Six strictly correlated electrons in a harmonic wire

On a continuous line, ρ is the density of oscillator levels of unit length, occupied by 2 in n = 0, 1 in n = 1, 2 in n = 2 and 1 in n = 3. Pairs at distance d repel with w = 1/(d + 1). V is the least mean repulsion of any plan, a joint distribution of the six positions with density ρ.

Bounds on the repulsion are rounded outwards (lower ones down, upper ones up). Gaps come from the printed numbers.

Let N(x) be the mean number to the left of x. For falling, convex w, Seidl's plan is optimal (Colombo, De Pascale and Di Marino): draw t uniformly from (0, 1), and put the electrons where N(x) = t, t + 1, t + 2, t + 3, t + 4 and t + 5. It keeps the count in every interval as steady as whole numbers allow. Here the electrons' territories meet at x = −1.50, −0.64, 0.00, 0.64 and 1.50.

To bound its energy, cut t into K equal slices. Since w is convex, a pair's mean repulsion in a slice is at least w at its mean distance (Jensen), and at most the chord of w there, drawn across all distances that the positions' ranges allow (w at the least, if they are unbounded). For K = 5, with the chords from unrounded positions:
t | ranges of the positions | mean positions | repulsion ≥ | ≤
0 to 0.2 | −∞ to −2.30, −1.50 to −1.34, −0.64 to −0.50, 0.00 to 0.12, 0.64 to 0.81, 1.50 to 1.67 | −2.59, −1.42, −0.57, 0.06, 0.72, 1.59 | 5.901 | 6.129
0.2 to 0.4 | −2.30 to −2.04, −1.34 to −1.16, −0.50 to −0.37, 0.12 to 0.24, 0.81 to 0.98, 1.67 to 1.84 | −2.161, −1.250, −0.431, 0.179, 0.892, 1.753 | 6.044 | 6.080
0.4 to 0.6 | −2.04 to −1.84, −1.16 to −0.98, −0.37 to −0.24, 0.24 to 0.37, 0.98 to 1.16, 1.84 to 2.04 | −1.9352, −1.0714, −0.3017, 0.3017, 1.0714, 1.9352 | 6.069 | 6.104
0.6 to 0.8 | −1.84 to −1.67, −0.98 to −0.81, −0.24 to −0.12, 0.37 to 0.50, 1.16 to 1.34, 2.04 to 2.30 | −1.753, −0.892, −0.179, 0.431, 1.250, 2.161 | 6.044 | 6.080
0.8 to 1 | −1.67 to −1.50, −0.81 to −0.64, −0.12 to 0.00, 0.50 to 0.64, 1.34 to 1.50, 2.30 to ∞ | −1.59, −0.72, −0.06, 0.57, 1.42, 2.59 | 5.901 | 6.129

Averaging over the slices, with the last upper bound standing for V in gap/V:
K | V ≥ | V ≤ | gap/V | time
1 | 5.98 | 8.16 | 36% | 0.03 s
2 | 5.98 | 6.54 | 9.3% | 0.04 s
5 | 5.9918 | 6.1044 | 1.9% | 0.1 s
20 | 5.9946 | 6.0078 | 0.22% | 0.4 s
100 | 5.99506 | 5.99658 | 0.025% | 2 s
500 | 5.995125 | 5.995337 | 0.0035% | 9 s

The dual certificate is the Kantorovich potential u, whose slope at x is the leftward force from the other electrons when one is at x. With u(−∞) = 0, uncertified and from unrounded positions:
x | ρ | N(x) | the others | u′ | u
−3 | 0.069 | 0.015 | −1.5, −0.6, 0.0, 0.7, 1.5 | 0.39 | 1.35
−2.5 | 0.36 | 0.109 | −1.4, −0.6, 0.1, 0.7, 1.6 | 0.52 | 1.57
−2 | 0.95 | 0.434 | −1.1, −0.3, 0.3, 1.0, 1.9 | 0.63 | 1.86
−1.5 | 1.2 | 1.005 | −3.2, −0.6, 0.0, 0.6, 1.5 | 0.48 | 2.18
−1 | 1.1 | 1.579 | −1.9, −0.3, 0.4, 1.1, 2.0 | 0.38 | 2.37
−0.5 | 1.4 | 2.198 | −2.3, −1.3, 0.1, 0.8, 1.7 | 0.25 | 2.55
0.5 | 1.4 | 3.802 | −1.7, −0.8, −0.1, 1.3, 2.3 | −0.25 | 2.55
1 | 1.1 | 4.421 | −2.0, −1.1, −0.4, 0.3, 1.9 | −0.38 | 2.37
1.5 | 1.2 | 4.995 | −1.5, −0.6, 0.0, 0.6, 3.2 | −0.48 | 2.18
2 | 0.95 | 5.566 | −1.9, −1.0, −0.3, 0.3, 1.1 | −0.63 | 1.86
2.5 | 0.36 | 5.891 | −1.6, −0.7, −0.1, 0.6, 1.4 | −0.52 | 1.57
3 | 0.069 | 5.985 | −1.5, −0.7, 0.0, 0.6, 1.5 | −0.39 | 1.35